Two-dimensional H₂⁺ at a bond length of 1 in an elliptical cavity, odd in z: from a local energy fitted at a few configurations to a proof

An electron moves in the xz plane around two fixed nuclei on the z axis: A, of charge 1, at z = −0.5, and B, of charge 1, at z = 0.5. Its distances are a from A and b from B. A hard wall confines it to a + b ≤ 2. E is the lowest level that is odd in z. In atomic units, without the constant Coulomb energy between A and B,
  H = −∇²/2 + V, with V = −1/a − 1/b.
A large variational calculation gives E ≈ 0.65041 (computed). The task is to prove a lower bound without a basis set.

The configurations are |a − b| ≤ 1 ≤ a + b ≤ 2. Let c = (a² + b² − 1)/(2ab), the cosine of the angle between the directions to A and B. Also z = (a² − b²)/2. The lowest state is unique and has no nodes beyond those that its symmetry forces, so it is χ times a function of a and b that is symmetric in a and b, where χ = z. As ∇²χ = 0, ∇²(χf) = χΔf, where Δf = ∇²f + 2∇χ·∇f/χ. Then
  |∇a|² = 1, |∇b|² = 1, ∇a·∇b = c, Δa = 1/(az) + 3/a, Δb = 3/b − 1/(bz).

The local energy of φ = χ exp(−S) is
  W = Hφ/φ = V + ΔS/2 − |∇S|²/2.
For any state ψ of this form, integration by parts gives ⟨ψ|H − W|ψ⟩ = ∫|∇ψ − ψ∇φ/φ|²/2 ≥ 0, so E ≥ inf W (Barta's inequality). Here S must be finite inside the region. It may have cusps, but no kink across a line, which would add a delta function to W. It is easy to choose the coefficients that maximize the lowest W on a sample of configurations, but that proves nothing, since the optimum tends to push W down wherever it is not sampled. So minimize W numerically to find a counterexample, a simple configuration where W is lower, add it to the sample, and optimize again. The coefficients are rounded one at a time, optimizing the rest again. Rounding can lower W a little. The final bound is a round number just below inf W, and its gap to E comes from the printed numbers. Where W can diverge, the constraint is that its leading coefficient is not negative. Limits are for ε → 0⁺.

Take S = α(a + b) + β ln(2 − a − b) + γ/(a + b) + δ(a² + b²), for which
  ∂S/∂a = α + 2δa − β/(2 − a − b) − γ/(a + b)²,
  ∂S/∂b = α + 2δb − β/(2 − a − b) − γ/(a + b)²,
  ΔS = α/(az) − α/(bz) + 3α/a + 3α/b + 16δ − β/(az(2 − a − b)) + β/(bz(2 − a − b)) − 3β/(a(2 − a − b)) − 3β/(b(2 − a − b)) − 2β/(2 − a − b)² − 2βc/(2 − a − b)² − γ/(az(a + b)²) + γ/(bz(a + b)²) − 3γ/(a(a + b)²) − 3γ/(b(a + b)²) + 4γ/(a + b)³ + 4γc/(a + b)³.
The last two terms of S were picked by scanning about 18 simple ones, with constants sized from the variational wave function. That scan already optimized S over all configurations, and proved E ≥ 0.615 with
  S = 0.6005(a + b) − 0.987 ln(2 − a − b) − 0.42/(a + b) + 0.078(a² + b²).
Here the coefficients are found again from a sample, and the known optimum's gap to E sets how finely to round, and when to stop.

Begin with a sample of typical configurations, drawn at random from the variational wave function and moved to the nearest points of a coarse grid:
  a = 1.05, b = 0.15 (on the side of B): W ≈ −7.619 + 6.1376α − 9.8545β − 2.6455γ + 8δ − (1.1819α − 1.4773β − 0.82075γ + 1.4182δ)² − (0.69898δ)²
  a = 1.275, b = 0.525 (on the side of B): W ≈ −2.68908 + 3.20365α − 57.8483β − 0.414981γ + 8δ − (1.29352α − 6.46762β − 0.399236γ + 2.32834δ)² − (0.428746δ)²
  a = 1.25, b = 0.25 (on the axis, on the side of B): W ≈ −4.8 + 5.0667α − 18.133β − 1.0667γ + 8δ − (1.4142α − 2.8284β − 0.62854γ + 2.1213δ)²
  a = 0.975, b = 0.225 (on the side of B): W ≈ −5.4701 + 4.4065α − 7.075β − 1.8993γ + 8δ − (1.0014α − 1.2518β − 0.69543γ + 1.2017δ)² − (0.74893δ)²
  a = 1.2, b = 0.3 (on the side of B): W ≈ −4.1667 + 4.3981α − 15.741β − 0.92593γ + 8δ − (1.3176α − 2.6352β − 0.58561γ + 1.9764δ)² − (0.46233δ)²

Round 1. The best coefficients for the sample are about δ = 0.482, γ = 4.4, β = −0.61 and α = 2.2036, and the lowest W in it is then 3.684. That is above the computed E, so W must be lower somewhere else.
A counterexample is a = 1, b = ε (at B), where
  εW → α/2 − β/2 − γ/2 − 1.
With these coefficients that is −1.8, so W → −∞. Add it to the sample.

Round 2. The best coefficients for the sample are about δ = −0.31, γ = 0.775, β = −0.887 and α = 1.888, and the lowest W in it is then 0.753. That is above the computed E, so W must be lower somewhere else.
A counterexample is a = 0.5, b = 0.5 (between A and B, in the midplane), where
  W = 2α − 2β − 2γ + 8δ − 4.
With these coefficients that is −2.48. Add it to the sample.

Round 3. The best coefficients for the sample are about δ = 0.082, γ = −0.418, β = −0.99 and α = 0.592, and the lowest W in it is then 0.654. That is above the computed E, so W must be lower somewhere else.
A counterexample is a = 1.0002, b = 0.0002 (on the axis, on the side of B), where
  W ≈ −5000.9998 + 2504.4983α − 2507.5021β − 2498.5007γ + 8δ − (1.4142136α − 1.4147795β − 1.4130829γ + 1.4147792δ)².
With these coefficients that is 0.449. Add it to the sample.

Round 4. The best coefficients for the sample are about δ = 0.082, γ = −0.419, β = −0.9905 and α = 0.5906, and the lowest W in it is then 0.654. That is above the computed E, so W must be lower somewhere else.
A counterexample is a = 1.003, b = 0.003 (on the axis, on the side of B), where
  W ≈ −334.3303 + 171.1413α − 174.1986β − 165.1771γ + 8δ − (1.414214α − 1.42275β − 1.397395γ + 1.422699δ)².
With these coefficients that is 0.472. Add it to the sample.

Round 5. The best coefficients for the sample are about δ = 0.0813, γ = −0.418, β = −0.99 and α = 0.5932, and the lowest W in it is then 0.652.
A counterexample is a = 1.01, b = 0.01 (on the axis, on the side of B), where
  W ≈ −100.99 + 54.4166α − 57.6096β − 48.5343γ + 8δ − (1.41421α − 1.44308β − 1.3593γ + 1.4425δ)².
With these coefficients that is 0.541. Add it to the sample.

Round 6. The best coefficients for the sample are about δ = 0.0802, γ = −0.42, β = −0.9907 and α = 0.5931, and the lowest W in it is then 0.649.
A counterexample is a = 1.03, b = 0.03 (on the axis, on the side of B), where
  W ≈ −34.3042 + 20.9257α − 24.5248β − 15.2653γ + 8δ − (1.41421α − 1.50448β − 1.25865γ + 1.49907δ)².
With these coefficients that is 0.587. Add it to the sample.

Round 7. The best coefficients for the sample are about δ = 0.0781, γ = −0.421, β = −0.9907 and α = 0.5967, and the lowest W in it is then 0.642.
A counterexample is a = 1.1, b = 0.6 (on the side of B), where
  W ≈ −2.5758 + 2.9724α − 25.817β − 0.44563γ + 8δ − (1.1966α − 3.9886β − 0.41404γ + 2.0342δ)² − (0.37689δ)².
With these coefficients that is 0.599. Add it to the sample.

Round 8. The best coefficients for the sample are about δ = 0.0764, γ = −0.434, β = −0.997 and α = 0.58, and the lowest W in it is then 0.632.
A counterexample is a = 0.94, b = 0.14 (on the side of B), where
  W ≈ −8.207 + 5.274α − 6.48β − 3.518γ + 8δ − (0.7951α − 0.8643β − 0.6817γ + 0.8587δ)² − (0.9356δ)².
With these coefficients that is 0.609. Add it to the sample.

Round 9. The best coefficients for the sample are about δ = 0.08, γ = −0.433, β = −0.986 and α = 0.5937, and the lowest W in it is then 0.622.
A counterexample is a = 1.05, b = 0.05 (on the axis, on the side of B), where
  W ≈ −20.9524 + 14.1126α − 18.1498β − 8.65801γ + 8δ − (1.41421α − 1.57135β − 1.16877γ + 1.55563δ)².
With these coefficients that is 0.593. Add it to the sample.

Round 10. The best coefficients for the sample are about δ = 0.0787, γ = −0.415, β = −0.981 and α = 0.611, and the lowest W in it is then 0.620.
A counterexample is a = 1.3, b = 0.3 (on the axis, on the side of B), where
  W ≈ −4.1026 + 4.5513α − 23.878β − 0.80128γ + 8δ − (1.4142α − 3.5355β − 0.55243γ + 2.2627δ)².
With these coefficients that is 0.599. Add it to the sample.

Round 11. The best coefficients for the sample are about δ = 0.078, γ = −0.428, β = −0.99 and α = 0.593, and the lowest W in it is then 0.618.
No configuration is much lower now. With S = 0.593(a + b) − 0.99 ln(2 − a − b) − 0.428/(a + b) + 0.078(a² + b²), the inequality W ≥ 0.614, with its denominators cleared, was verified rigorously for all configurations by Bernstein subdivision. That proves E ≥ 0.614, which leaves a gap of 0.036 to the computed E. This bound is worse than the 0.615 that the scan had already proved. Without rounding, the lowest W in the sample could reach 0.619 (computed). So no coefficients can give more than about that, and the rest of the gap needs more terms.